Keeping one direction of a positive remainder for a linear rotor in an axial field

(a) A linear rotor has H = L² + V with V = −6 cos²θ, in units of its rotational constant. E₀ is its lowest energy with L_z = 2. Compare V with a solvable potential, then improve that bound by the Cauchy–Schwarz inequality.
(b) As in (a), with V = −10 cos²θ.
(c) As in (a), with V = −16 cos²θ.

Bounds are rounded outwards (lower ones down, upper ones up). Percentages come from the rounded numbers as printed.

(a) Writing ψ = f(θ) sin²θ e^(2iϕ) turns H into −∇² + V on f, where ∇²f = f″ + 5f′ cot θ, with weight sin⁵θ, and V gains the constant 6. With c = cos θ ∈ [−1, 1] and the constant 6 included, V = 6 − 6c².

Without V, H₀ has the levels n(n + 5), with φ = 1 at energy e₀ = 0 and a gap Δ = 6 above it. The remainder P = V is nonnegative,
  V = 6 − 6c² = 6(1 − c²) ≥ 0
and dropping it gives E₀ ≥ 0.

Keep instead P ≥ |Pφ⟩⟨Pφ|/⟨P⟩ and H₀ ≥ e₀ + Δ(1 − |φ⟩⟨φ|). Their sum exceeds e₀ by at least the lower eigenvalue δ of a 2 × 2 matrix on the span of φ and Pφ, with trace Δ + ⟨P²⟩/⟨P⟩ and determinant Δ⟨P⟩. Averaging over the normalized measure, ⟨cⁿ⁺²⟩/⟨cⁿ⟩ = (n + 1)/(n + 7) and odd moments vanish, so ⟨c²⟩ = 1/7 and ⟨c⁴⟩ = 1/21. Then
  ⟨P⟩ = ⟨−6c² + 6⟩ = −6/7 + 6 = 36/7
  ⟨P²⟩ = ⟨36c⁴ − 72c² + 36⟩ = 12/7 − 72/7 + 36 = 192/7
  trace = 6 + (192/7)/(36/7) = 34/3 and determinant = 216/7
so E₀ ≥ δ = 17/3 − √((17/3)² − 216/7) = 17/3 − √553/21 > 4.54. From above, φ itself gives E₀ ≤ 36/7 < 5.15.

Take f = 1 + c²/4 + c⁴/4, so that f′ = (−c³ − c/2) sin θ. With ⟨c⁶⟩ = 5/231, ⟨c⁸⟩ = 5/429 and ⟨c¹⁰⟩ = 1/143 as well,
  norm = ⟨c⁸/16 + c⁶/8 + 9c⁴/16 + c²/2 + 1⟩ = 5/6864 + 5/1848 + 3/112 + 1/14 + 1 = 401/364
  kinetic = ⟨−c⁸ + 3c⁴/4 + c²/4⟩ = −5/429 + 1/28 + 1/28 = 359/6006
  potential = ⟨−3c¹⁰/8 − 3c⁸/8 − 21c⁶/8 + 3c⁴/8 − 3c² + 6⟩ = −3/1144 − 5/1144 − 5/88 + 1/56 − 3/7 + 6 = 5531/1001
and E₀ ≤ (359/6006 + 5531/1001)/(401/364) = 67090/13233 < 5.07.

So 4.54 ≤ E₀ ≤ 5.07, a gap of 4.8% of the height above the bottom of the well (11.1). Numerically (uncertified) E₀ ≈ 5.064. On the same scale the lower bounds 0.00 and 4.54 miss it by 46% and 4.7%, and the upper bounds 5.15 and 5.07 by 0.77% and 0.054%. The projection recovers 90% of what dropping P lost.

(b) With c = cos θ ∈ [−1, 1] and the constant 6 included, V = 6 − 10c².

Without V, H₀ has the levels n(n + 5), with φ = 1 at energy e₀ = 0 and a gap Δ = 6 above it. The remainder P = V + 4 is nonnegative,
  V + 4 = 10 − 10c² = 10(1 − c²) ≥ 0
and dropping it gives E₀ ≥ −4.

Averaging over the normalized measure, ⟨cⁿ⁺²⟩/⟨cⁿ⟩ = (n + 1)/(n + 7) and odd moments vanish, so ⟨c²⟩ = 1/7 and ⟨c⁴⟩ = 1/21. Then
  ⟨P⟩ = ⟨−10c² + 10⟩ = −10/7 + 10 = 60/7
  ⟨P²⟩ = ⟨100c⁴ − 200c² + 100⟩ = 100/21 − 200/7 + 100 = 1600/21
  trace = 6 + (1600/21)/(60/7) = 134/9 and determinant = 360/7
so E₀ ≥ −4 + δ = −4 + 67/9 − √((67/9)² − 360/7) = 31/9 − √15841/63 > 1.44. From above, φ itself gives E₀ ≤ −4 + 60/7 = 32/7 < 4.58.

Take f = 1 + c² − c⁴/2, so that f′ = (2c³ − 2c) sin θ. With ⟨c⁶⟩ = 5/231, ⟨c⁸⟩ = 5/429 and ⟨c¹⁰⟩ = 1/143 as well,
  norm = ⟨c⁸/4 − c⁶ + 2c² + 1⟩ = 5/1716 − 5/231 + 2/7 + 1 = 5073/4004
  kinetic = ⟨−4c⁸ + 12c⁶ − 12c⁴ + 4c²⟩ = −20/429 + 20/77 − 4/7 + 4/7 = 640/3003
  potential = ⟨−5c¹⁰/2 + 23c⁸/2 − 6c⁶ − 20c⁴ + 2c² + 6⟩ = −5/286 + 115/858 − 10/77 − 20/21 + 2/7 + 6 = 15976/3003
and E₀ ≤ (640/3003 + 15976/3003)/(5073/4004) = 66464/15219 < 4.37.

So 1.44 ≤ E₀ ≤ 4.37, a gap of 20% of the height above the bottom of the well (14.3). Numerically (uncertified) E₀ ≈ 4.335. On the same scale the lower bounds −4.00 and 1.44 miss it by 58% and 20%, and the upper bounds 4.58 and 4.37 by 1.7% and 0.24%. The projection recovers 65% of what dropping P lost. Temple's inequality can't use this φ and this gap, because ⟨P⟩ ≥ Δ.

(c) With c = cos θ ∈ [−1, 1] and the constant 6 included, V = 6 − 16c².

Without V, H₀ has the levels n(n + 5), with φ = 1 at energy e₀ = 0 and a gap Δ = 6 above it. The remainder P = V + 10 is nonnegative,
  V + 10 = 16 − 16c² = 16(1 − c²) ≥ 0
and dropping it gives E₀ ≥ −10.

Averaging over the normalized measure, ⟨cⁿ⁺²⟩/⟨cⁿ⟩ = (n + 1)/(n + 7) and odd moments vanish, so ⟨c²⟩ = 1/7 and ⟨c⁴⟩ = 1/21. Then
  ⟨P⟩ = ⟨−16c² + 16⟩ = −16/7 + 16 = 96/7
  ⟨P²⟩ = ⟨256c⁴ − 512c² + 256⟩ = 256/21 − 512/7 + 256 = 4096/21
  trace = 6 + (4096/21)/(96/7) = 182/9 and determinant = 576/7
so E₀ ≥ −10 + δ = −10 + 91/9 − √((91/9)² − 576/7) = 1/9 − √79177/63 > −4.36. From above, φ itself gives E₀ ≤ −10 + 96/7 = 26/7 < 3.72.

Take f = 1 + c² + c⁴, so that f′ = (−4c³ − 2c) sin θ. With ⟨c⁶⟩ = 5/231, ⟨c⁸⟩ = 5/429 and ⟨c¹⁰⟩ = 1/143 as well,
  norm = ⟨c⁸ + 2c⁶ + 3c⁴ + 2c² + 1⟩ = 5/429 + 10/231 + 1/7 + 2/7 + 1 = 135/91
  kinetic = ⟨−16c⁸ + 12c⁴ + 4c²⟩ = −80/429 + 4/7 + 4/7 = 2872/3003
  potential = ⟨−16c¹⁰ − 26c⁸ − 36c⁶ − 14c⁴ − 4c² + 6⟩ = −16/143 − 10/33 − 60/77 − 2/3 − 4/7 + 6 = 974/273
and E₀ ≤ (2872/3003 + 974/273)/(135/91) = 13586/4455 < 3.05.

So −4.36 ≤ E₀ ≤ 3.05, a gap of 39% of the height above the bottom of the well (19.0). Numerically (uncertified) E₀ ≈ 3.028. On the same scale the lower bounds −10.00 and −4.36 miss it by 69% and 39%, and the upper bounds 3.72 and 3.05 by 3.6% and 0.12%. The projection recovers 43% of what dropping P lost. Temple's inequality can't use this φ and this gap, because ⟨P⟩ ≥ Δ.